XY triangular-lattice fragment of six spins with a uniform cavity mode

With Pauli matrices X, Y, Z, and no cut-off on the quanta, whose energy is the unit,
H = h + a†a + gV(a + a†), g = 0.4,
h = 0.5(X₁X₂ + Y₁Y₂ + X₂X₃ + Y₂Y₃ + X₃X₄ + Y₃Y₄ + X₃X₅ + Y₃Y₅ + X₃X₆ + Y₃Y₆ + X₄X₅ + Y₄Y₅ + X₅X₆ + Y₅Y₆),
V = X₁ + X₂ + X₃ + X₄ + X₅ + X₆.
Enclose the lowest energy E.

Bounds are rounded outwards (lower ones down, upper ones up). Gaps come from the printed numbers.

h has the lowest level −3.6141. With |A|² = A†A, dropping |a + gV|² leaves h − 0.16V² ≥ −3.879, where
V² = 6 + 2(X₁X₂ + X₁X₃ + X₁X₄ + X₁X₅ + X₁X₆ + X₂X₃ + X₂X₄ + X₂X₅ + X₂X₆ + X₃X₄ + X₃X₅ + X₃X₆ + X₄X₅ + X₄X₆ + X₅X₆).
The bound ignores the commutators
C = [h, V] = −i(Y₁Z₂ + Z₁Y₂ + Y₂Z₃ + Z₂Y₃ + Y₃Z₄ + Z₃Y₄ + Y₃Z₅ + Z₃Y₅ + Y₃Z₆ + Z₃Y₆ + Y₄Z₅ + Z₄Y₅ + Y₅Z₆ + Z₅Y₆),
D = [V, C] = −4(Y₁Y₂ − Z₁Z₂ + Y₂Y₃ − Z₂Z₃ + Y₃Y₄ − Z₃Z₄ + Y₃Y₅ − Z₃Z₅ + Y₃Y₆ − Z₃Z₆ + Y₄Y₅ − Z₄Z₅ + Y₅Y₆ − Z₅Z₆),
C†C = 14 + 2(X₁X₂ + Y₁Y₃ + Z₁Z₃ + X₂X₃ + Y₂Y₄ + Z₂Z₄ + Y₂Y₅ + Z₂Z₅ + Y₂Y₆ + Z₂Z₆ + X₃X₄ + Y₃Y₄ + Z₃Z₄ + X₃X₅ + X₃X₆ + Y₃Y₆ + Z₃Z₆ + X₄X₅ + Y₄Y₅ + Z₄Z₅ + X₅X₆ + Y₅Y₆ + Z₅Z₆) + 4(Y₃Y₅ + Z₃Z₅ + Y₄Y₆ + Z₄Z₆) + 2(Y₁Z₂Y₃Z₄ + Y₁Z₂Z₃Y₄ + Z₁Y₂Y₃Z₄ + Z₁Y₂Z₃Y₄ + Y₁Z₂Y₃Z₅ + Y₁Z₂Z₃Y₅ + Z₁Y₂Y₃Z₅ + Z₁Y₂Z₃Y₅ + Y₁Z₂Y₃Z₆ + Y₁Z₂Z₃Y₆ + Z₁Y₂Y₃Z₆ + Z₁Y₂Z₃Y₆ + Y₁Z₂Y₄Z₅ + Y₁Z₂Z₄Y₅ + Z₁Y₂Y₄Z₅ + Z₁Y₂Z₄Y₅ + Y₁Z₂Y₅Z₆ + Y₁Z₂Z₅Y₆ + Z₁Y₂Y₅Z₆ + Z₁Y₂Z₅Y₆ + Y₂Z₃Y₄Z₅ + Y₂Z₃Z₄Y₅ + Z₂Y₃Y₄Z₅ + Z₂Y₃Z₄Y₅ + Y₂Z₃Y₅Z₆ + Y₂Z₃Z₅Y₆ + Z₂Y₃Y₅Z₆ + Z₂Y₃Z₅Y₆ + Y₃Y₄Z₅Z₆ + Y₃Z₄Z₅Y₆ + Z₃Y₄Y₅Z₆ + Z₃Z₄Y₅Y₆) + 4(Y₃Z₄Y₅Z₆ + Z₃Y₄Z₅Y₆).

Eigenstates have ⟨[H, Va]⟩ = ⟨(C − V)a − gV²⟩ = 0. Adding cg times this and its adjoint turns the square into |a + g(1 − c)V − gcC|², and leaves h − g²[(1 + c²)V² − c(1 − c)D + c²C†C]. Its lowest level, a lower bound on E for any c, is at least −3.801 at c = 0.05, −3.753 at 0.1, −3.732 at 0.15, −3.737 at 0.2 and −3.787 at 0.25 (near the best of eleven values tried, 30 ms in all). For c = 0.15 the operator is
h − 0.1636V² + 0.0204D − 0.0036C†C.

The adiabatic bound works with the coordinate q = (a + a†)/2 instead. The zero-point energy of an oscillator of frequency κ gives a†a ≥ (1 − κ²)q² − (1 − κ)/2, and what is left can be minimized at each q. The lowest level of h + 0.8qV is concave in q, so it lies above its chords, and its slope is at most 4.8 in size. At q = 0, ±0.4, …, ±2.8 it is at least −3.615, −3.626, −3.934, −4.87, −6.115, −7.374, −8.641, −10.222. With κ = 0.15 the worst piece is −3.615 − 0.0275q + 0.9775q² − 0.425, at q ≈ 0.014, so E ≥ −4.041. A finer and wider grid gives −4.040 at κ = 0.15, and a coherent state at q = 0 gives E ≤ −3.614.

Ritz gives −3.628 with 1 quantum, −3.633 with 2, −3.6393 with 4 and −3.64814 with 8. From below, E ≥ x if every 64×64 pivot Fₙ = h + n − x − (n + 1)g²VFₙ₊₁⁻¹V is positive, where a completed square shows Fₙ ≥ n/2 for large n. With that and Ritz at 31 quanta, E is in [−3.6486765, −3.6486764] (0.3 s). Relative to the shift from h's level (≈ 0.0346) the gaps are 666% (square), 241% (commutator) and 1131% (adiabatic).

uncertified means | h | V² | D | C†C
lowest level at c = 0 | −2.62 | 7.87 | 11.99 | 9.53
at c = 0.15 | −2.58 | 7.87 | 8.27 | 7.88
Ritz state, with ⟨a†a⟩ ≈ 0.36 | −3.19 | 3.22 | 4.34 | 7.65

As g varies, with the lower bounds on the left:
g | square | commutator (c) | adiabatic (κ) | E | coherent state
0.1 | −3.618 | −3.616 (0.15) | −3.635 (0.96) | [−3.615, −3.614] | −3.614
0.2 | −3.632 | −3.621 (0.15) | −3.690 (0.85) | [−3.618, −3.617] | −3.614
0.3 | −3.669 | −3.633 (0.2) | −3.790 (0.65) | [−3.623, −3.622] | −3.614
0.4 | −3.879 | −3.732 (0.15) | −4.040 (0.15) | [−3.649, −3.648] | −3.614
0.6 | −9.676 | −9.626 (0.05) | −10.080 (0) | [−9.584, −9.583] | −9.573
0.8 | −19.643 | −19.621 (0.02) | −20.103 (0) | [−19.604, −19.603] | −19.600